Rydberg blockade on a king's graph with vacancies (51 atoms), at detuning Δ = 2

51 atoms sit on a square grid of spacing 1 (dots are empty):
  1  2  3  .  .  4  5  6
  .  7  8  9  . 10 11 12
 13  . 14 15 16 17 18 19
 20 21 22 23  . 24 25 26
 27 28 29  . 30 31 32 33
  . 34 35 36  .  . 37  .
 38 39 40 41  . 42 43 44
  . 45 46 47 48 49 50 51
A radius of 1.6 blockades 135 pairs. No such pair may be doubly excited. In units of half the Rabi frequency, H = −Σ σˣᵢ − Δk on the allowed configurations, where k counts excited atoms and Δ = 2. Bound the lowest energy E₀.

Bounds, including those on Hψ/ψ, ⟨k⟩ and the cliques' levels, are rounded outwards (lower ones down, upper ones up). Widths come from the printed bounds.

Keeping the blockade only inside the cliques {1,2,7}, {3,8,9}, {4}, {5,6,11,12}, {10,16,17}, {13,20,21}, {14,15,22,23}, {18,19,25,26}, {24,30,31}, {27,28,34}, {29,35,36}, {32,33,37}, {38,39,45}, {40,41,46,47}, {42,48,49}, {43,44,50,51} enlarges the space, which can only lower the energy. Each clique is then a superatom whose drive grows as √size, with lowest level −(2 + √(4 + 4×4))/2 > −3.237, −(2 + √(4 + 4×3))/2 = −3 and −(2 + √(4 + 4×1))/2 > −2.415, so E₀ ≥ −5×3.237 − 10×3 − 2.415 = −48.6. Keeping it inside the larger parts {1…25} and {26…51}, with 12,290 and 21,980 states, certified diagonalization gives E₀ ≥ −21.525 − 23.099 = −44.624.

Off-diagonal elements are ≤ 0, so E₀ ≥ min Hψ/ψ for any ψ > 0 (Barta). The N(k) configurations with k excitations leave at most F(k) atoms free to be excited. Take ψ = 0.93ᵏ. Then Hψ/ψ (last column) is lowest for an excited set that leaves the most free:
k | N | F | −k/0.93 − 2k − 0.93F ≥
0 | 1 | 51 | −47.43
1 | 51 | 48 | −47.72
2 | 1140 | 45 | −48.01
3 | 14,745 | 42 | −48.29
4 | 122,805 | 39 | −48.58
5 | 694,165 | 36 | −48.86
6 | 2,738,094 | 33 | −49.15
7 | 7,642,529 | 30 | −49.43
8 | 15,172,570 | 27 | −49.72
9 | 21,396,693 | 24 | −50
10 | 21,287,102 | 21 | −50.29
11 | 14,749,804 | 18 | −50.57
12 | 6,970,652 | 14 | −49.93
13 | 2,172,328 | 11 | −50.21
14 | 421,517 | 8 | −50.5
15 | 45,614 | 4 | −49.85
16 | 2084 | 0 | −49.21
So this ψ gives E₀ ≥ −50.57. From above, ψ = 1.7ᵏ weights the rows by N×2.89ᵏ, mostly k = 9 (3.3%), k = 10 (9.5%), k = 11 (19.0%), k = 12 (26.0%), k = 13 (23.4%), k = 14 (13.1%) and k = 15 (4.1%). The unrounded weights give ⟨k⟩ ≥ 12.121, so E₀ ≤ −(2 + 2/1.7)⟨k⟩ ≤ −38.50.

Now let ψ be any function of k. Barta gives E₀ ≥ −50.2 if every ratio r(k) = ψ(k+1)/ψ(k) has F(k)r(k) ≤ 50.2 − 2k − k/r(k−1). Rounding each down:
  r(0) = 50.2/51 → 0.9843
  r(1) = (50.2 − 2 − 1/0.9843)/48 → 0.983
  r(2) = (50.2 − 4 − 2/0.983)/45 → 0.9814
  r(3) = (50.2 − 6 − 3/0.9814)/42 → 0.9795
  then 0.9773, 0.9745, 0.9709, 0.9663, 0.96, 0.951, 0.9373, 0.9146, 0.9342, 0.9349, 0.9031, 0.8976
and finally 50.2 − 32 − 16/0.8976 ≈ 0.37 ≥ 0. This is a tridiagonal eigenproblem with squared off-diagonals (k+1)F(k) = 51, 96, 135, 168, 195, 216, 231, 240, 243, 240, 231, 216, 182, 154, 120, 64. Rayleigh's upper bound replaces F(k) by its mean (k+1)N(k+1)/N(k), giving 51, 89.4, 116, 133, 141, 142, 137, 127, 114, 99.5, 83.8, 68.1, 52.7, 38.0, 24.3, 11.7.

Barta's and Rayleigh's bounds, each optimized separately, with parameters counted after symmetry and widths relative to the 6.64 that driving provably gains below −32:
  ψ(k), from the two tridiagonal eigenvalues (16 parameters): [−50.20, −38.64], 174%
The larger parts do better from below, and narrow that to [−44.624, −38.64], 90%.

Elsewhere ψ(k) gives [−10.98, −9.87] at Δ = −4, [−29.41, −22.11] at Δ = 0 and [−323.17, −320.58] at Δ = 20. For large Δ the ends approach −16Δ − 64/Δ and −16Δ − 11.7/Δ.